The order of the low levels of He₂H₂⁴⁺ (line, R = 1.5 bohr)

Two electrons move in the continuum around fixed nuclei: H(1), He(1), He(2) and H(2) lie on a line in that order, with spacing R, where R = 1.5. In atomic units Ĥ = h₁ + h₂ + 1/r₁₂, with h = −∇²/2 − 1/r_H(1) − 2/r_He(1) − 2/r_He(2) − 1/r_H(2). Energies omit the nuclear repulsion, 2·2/1.5 + 4/1.5 + 2·2/3 + 1/4.5 ≈ 6.889. The point group is D∞h, of whose rotations about the z axis only multiples of 45° are used to sort the states. Levels are numbered 1¹Σg⁺, 2¹Σg⁺, … in each sector. How much of their order can be proved?

Bounds are rounded outwards (lower ones down, upper ones up). Gaps come from the printed numbers.

The states of h below −1 are counted by the eigenvalues above 1 of its Birman–Schwinger kernel. Expanding that in 2024 Sturmians, with a bound on the rest, shows that eigenvalue number 24 is at most 0.974, so there are only 23: 5×σg + 4×σu + 3×πu + 2×πg + δg + δu. Gaussian orbitals |i⟩ approximate those, and 2×σg + πu + σu + πg more allow for correlation. Bounds on their residuals prove h ≥ Σ eᵢ|i⟩⟨i| − 1(1 − P), where P projects on all 30. These are the main ones used below, with their radius about the centre of charge, their mean inverse distance from each kind of centre (which shows where they sit) and their e:

orbital | √⟨r²⟩ | ⟨1/r_H(1)⟩ | ⟨1/r_He(1)⟩ | e
1σg | 0.995 | 0.48 | 1.39 | −4.603
1σu | 1.24 | 0.54 | 1.38 | −3.863
2σg | 2.21 | 0.77 | 0.61 | −2.475
1πu | 1.69 | 0.41 | 0.69 | −2.358
2σu | 2.4 | 0.75 | 0.64 | −2.190
3σg | 2.2 | 0.38 | 0.60 | −1.891
1πg | 2.3 | 0.44 | 0.54 | −1.756

Without repulsion a configuration has its bare energy, the sum of its e. A state with an electron outside P is only known to lie above −4.603 − 1 = −5.603, a ceiling on every bound from these orbitals. Bazley's projection restores part of the repulsion: by Cauchy–Schwarz, 1/r₁₂ is at least the operator that is (Q r₁₂ Q)⁻¹ on a set Q of configurations and 0 elsewhere, so that replacement lowers every level. Here Q holds all 900 products, and the true Ĥ in the same space gives upper bounds (34 s). Each gap is relative to the level's distance below the one-electron ion at −4.601.

level | leading configuration (uncertified) | its bare energy | lower | upper | gap
1¹Σg⁺ | (1σg)² 94% | −4.603 − 4.603 = −9.206 | −8.321 | −8.274 | 1.3%
1³Σu⁺ | 1σg 1σu 99% | −4.603 − 3.863 = −8.466 | −7.874 | −7.859 | 0.46%
1¹Σu⁺ | 1σg 1σu 92% | −4.603 − 3.863 = −8.466 | −7.391 | −7.286 | 3.9%
2¹Σg⁺ | (1σu)² 86% | −3.863 − 3.863 = −7.726 | −6.897 | −6.814 | 3.8%
1³Σg⁺ | 1σg 2σg 97% | −4.603 − 2.475 = −7.078 | −6.603 | −6.590 | 0.65%
3¹Σg⁺ | 1σg 2σg 91% | −4.603 − 2.475 = −7.078 | −6.529 | −6.489 | 2.1%
1³Πu | 1σg 1πu 97% | −4.603 − 2.358 = −6.961 | −6.398 | −6.382 | 0.90%
2³Σu⁺ | 1σg 2σu 95% | −4.603 − 2.190 = −6.793 | −6.345 | −6.329 | 0.93%
1¹Πu | 1σg 1πu 94% | −4.603 − 2.358 = −6.961 | −6.322 | −6.288 | 2.0%
2¹Σu⁺ | 1σg 2σu 83% | −4.603 − 2.190 = −6.793 | −6.297 | −6.250 | 2.9%
2³Σg⁺ | 1σg 3σg 96% | −4.603 − 1.891 = −6.494 | −6.023 | −6.008 | 1.1%
4¹Σg⁺ | 1σg 3σg 90% | −4.603 − 1.891 = −6.494 | −5.992 | −5.958 | 2.5%
1¹Πg | 1σg 1πg 83% | −4.603 − 1.756 = −6.359 | −5.924 | −5.910 | 1.1%
1³Πg | 1σg 1πg 91% | −4.603 − 1.756 = −6.359 | −5.915 | −5.900 | 1.2%
3³Σu⁺ | 1σu 2σg 94% | −3.863 − 2.475 = −6.338 | −5.844 | −5.823 | 1.7%
3¹Σu⁺ | 1σu 2σg 78% | −3.863 − 2.475 = −6.338 | −5.756 | −5.709 | 4.2%

The same calculation puts every other level at −5.669 or above, so exactly 7·1 + 2·2 + 5·3 + 2·6 = 38 states lie lower, counting each level's spin and spatial degeneracy. The proved order is 1¹Σg⁺ < 1³Σu⁺ < 1¹Σu⁺ < 2¹Σg⁺ < 1³Σg⁺ < 3¹Σg⁺ < 1³Πu < 2³Σu⁺ < {1¹Πu, 2¹Σu⁺} < 2³Σg⁺ < 4¹Σg⁺ < {1¹Πg, 1³Πg} < 3³Σu⁺ < 3¹Σu⁺, with overlapping enclosures in braces. Repulsion puts 2³Σu⁺ below 1¹Πu, although 1σg 2σu starts 0.168 above 1σg 1πu.

Separate Temple–Lehmann bounds with correlated Gaussians narrow 1¹Σg⁺ to [−8.27932942, −8.27932320], 1³Σu⁺ to [−7.86026403, −7.86025745], 1¹Σu⁺ to [−7.3000224, −7.3000029], 2¹Σg⁺ to [−6.825562, −6.825482] and 3¹Σg⁺ to [−6.49771, −6.49754].

Where one configuration makes up at least half of both a triplet and a singlet of the same symmetry, the best of these enclosures test Hund's rule. The means are those of the pure configuration in each spin:

configuration | levels | ⟨r₁₂⟩ | ⟨1/r₁₂⟩ | singlet − triplet | lower level
1σg 1σu | 1³Σu⁺, 1¹Σu⁺ | 1.82, 1.04 | 0.622, 1.32 | [0.56023505, 0.56026113] | triplet
1σg 2σg | 1³Σg⁺, 3¹Σg⁺ | 2.27, 2.20 | 0.518, 0.634 | [0.09229, 0.10546] | triplet
1σg 1πu | 1³Πu, 1¹Πu | 1.92, 1.72 | 0.608, 0.748 | [0.060, 0.110] | triplet
1σg 2σu | 2³Σu⁺, 2¹Σu⁺ | 2.46, 2.43 | 0.487, 0.587 | [0.032, 0.095] | triplet
1σg 3σg | 2³Σg⁺, 4¹Σg⁺ | 2.27, 2.25 | 0.509, 0.578 | [0.016, 0.065] | triplet
1σg 1πg | 1³Πg, 1¹Πg | 2.36, 2.33 | 0.501, 0.541 | [−0.024, 0.005] | undecided
1σu 2σg | 3³Σu⁺, 3¹Σu⁺ | 2.48, 2.11 | 0.520, 0.654 | [0.067, 0.135] | triplet